The order of the levels of a Coulomb potential with an exponential core

In the continuum in three dimensions, H = −½∇² + V(r) in atomic units, with V(r) = −1/r + 2e^(−0.5r). A level's label starts with its number of radial nodes plus ℓ + 1. In what order do the lowest levels come, and how short a proof does each step have?

Bounds are rounded outwards (lower ones down, upper ones up), and each staircase's heights away from the curve that it bounds, sometimes with an extra margin. Gaps between levels come from the printed numbers.

At a fixed energy ε, w = √r times the radial function obeys w″ = Qw in the variable ln r, with Q = (ℓ + ½)² + 2r²(V − ε). By Sturm's theorem its zeros count the sector's levels below ε, and raising Q can only remove zeros. So a staircase above Q can prove that one level is below ε, and a staircase below Q that the next is above. The table lists consecutive levels from a validated integration, with the running number of states, not counting spin. It then gives the gap to the next level, between the middles of their intervals and relative to the lower one's binding energy, a separating ε, and the fewest steps found for the two staircases, with at most 60 each and round radii.

level | E between | states | gap | ε | steps
1s | −0.06373 and −0.06372 | 1 | 14% | −0.059 | 12 + 8
2p | −0.05469 and −0.05468 | 4 | 24% | −0.048 | 8 + 3
3d | −0.04156 and −0.04155 | 9 | 15% | −0.039 | 14 + 16
2s | −0.03549 and −0.03548 | 10 | 12% | −0.033 | 21 + 22
3p | −0.03106 and −0.03105 | 13 | 6.4% | −0.0297 | 31 + 26
4f | −0.02906 and −0.02905 | 20 | 15% | −0.027 | 11 + 13
4d | −0.02478 and −0.02477 | 25 | 10% | −0.0235 | 25 + 33
3s | −0.02228 and −0.02227 | 26 | 11% | −0.0211 | 31 + 26
4p | −0.01993 and −0.01992 | 29 | – | – | –

Two of these pairs of staircases are written out below. On a step of height ±k², let a be k times its length in ln r. Then y = w′/w becomes k(y + k tanh a)/(k + y tanh a) for +k², and k(y − k tan a)/(k + y tan a) for −k². A finite first step starts w at y = k, and the last step adds a zero if it's entered with y < −k. A wall is an infinitely high step, which starts w at zero or ends the count. Each row gives the radius where a step ends, its height (proved in interval arithmetic), a, the new y and the zeros so far. The proof itself uses unrounded a and y.

For 3d < −0.039, Q = 6.25 − 2r + 0.078r² + 4r²e^(−0.5r), and a staircase above Q must give at least one zero:
r | height | a | y | zeros
6.1 | 9 | – | 3.000 | 0
7.5 | 4.01 | 0.4137 | 2.385 | 0
8.7 | 0.93 | 0.1431 | 1.866 | 0
9.8 | −1.33 | 0.1373 | 1.395 | 0
11 | −2.99 | 0.1997 | 0.8981 | 0
12.5 | −4.33 | 0.2660 | 0.2963 | 0
16 | −5.35 | 0.5710 | −1.099 | 0
18 | −4.31 | 0.2445 | −1.863 | 0
20 | −2.47 | 0.1656 | −2.651 | 0
22 | 0.04 | 0.01906 | −3.542 | 0
24.5 | 4.09 | 0.2177 | −4.977 | 0
28.5 | 12.61 | 0.5370 | −10.36 | 0
40 | 51.06 | 2.422 | 7.786 | 1
∞ | wall | – | – | 1

For 2s > −0.039, Q = 0.25 − 2r + 0.078r² + 4r²e^(−0.5r), and a staircase below Q must give at most one zero:
r | height | a | y | zeros
0.089 | 0.1 | – | 0.3162 | 0
1.7 | −0.1 | 0.9328 | −0.04695 | 0
4.1 | 2 | 1.245 | 1.184 | 0
5.1 | 0.2 | 0.09761 | 0.9761 | 0
5.9 | −1.6 | 0.1843 | 0.6472 | 0
6.8 | −3.6 | 0.2694 | 0.1127 | 0
7.7 | −5.5 | 0.2915 | −0.5826 | 0
8.6 | −7.2 | 0.2966 | −1.502 | 0
10 | −9.3 | 0.4599 | −3.986 | 0
19 | −11.8 | 2.205 | 0.2660 | 1
21 | −9.5 | 0.3085 | −0.6970 | 1
23 | −7.4 | 0.2475 | −1.480 | 1
25.5 | −4.5 | 0.2189 | −2.311 | 1
28.5 | −0.1 | 0.03517 | −3.125 | 1
33 | 6.6 | 0.3766 | −3.914 | 1
∞ | 19.1 | – | k ≈ 4.370 | 1

For 4f < −0.027, Q = 12.25 − 2r + 0.054r² + 4r²e^(−0.5r), and a staircase above Q must give at least one zero:
r | height | a | y | zeros
7.9 | 14.81 | – | 3.848 | 0
10 | 4.63 | 0.5072 | 2.643 | 0
12 | 0.35 | 0.1079 | 1.829 | 0
14 | −2.54 | 0.2457 | 1.110 | 0
16 | −4.45 | 0.2817 | 0.4335 | 0
22 | −5.58 | 0.7523 | −1.517 | 0
25.5 | −3.62 | 0.2809 | −2.683 | 0
29.5 | 0.25 | 0.07286 | −4.339 | 0
35 | 8.41 | 0.4958 | −9.598 | 0
49 | 43.91 | 2.230 | 7.520 | 1
∞ | wall | – | – | 1

For 4d > −0.027, Q = 6.25 − 2r + 0.054r² + 4r²e^(−0.5r), and a staircase below Q must give at most one zero:
r | height | a | y | zeros
5.7 | 4.1 | – | 2.025 | 0
7.2 | 0.3 | 0.1280 | 1.424 | 0
8.3 | −2.3 | 0.2156 | 0.9059 | 0
9.5 | −4.8 | 0.2958 | 0.2115 | 0
11 | −7.3 | 0.3961 | −0.8893 | 0
13 | −9.7 | 0.5203 | −3.197 | 0
25 | −12.2 | 2.284 | 0.4083 | 1
28.5 | −10 | 0.4143 | −0.9297 | 1
32 | −6.9 | 0.3043 | −1.974 | 1
36 | −2.5 | 0.1862 | −2.971 | 1
41 | 4.2 | 0.2665 | −3.915 | 1
56 | 15 | 1.208 | −4.367 | 1
∞ | 63.5 | – | k ≈ 7.969 | 1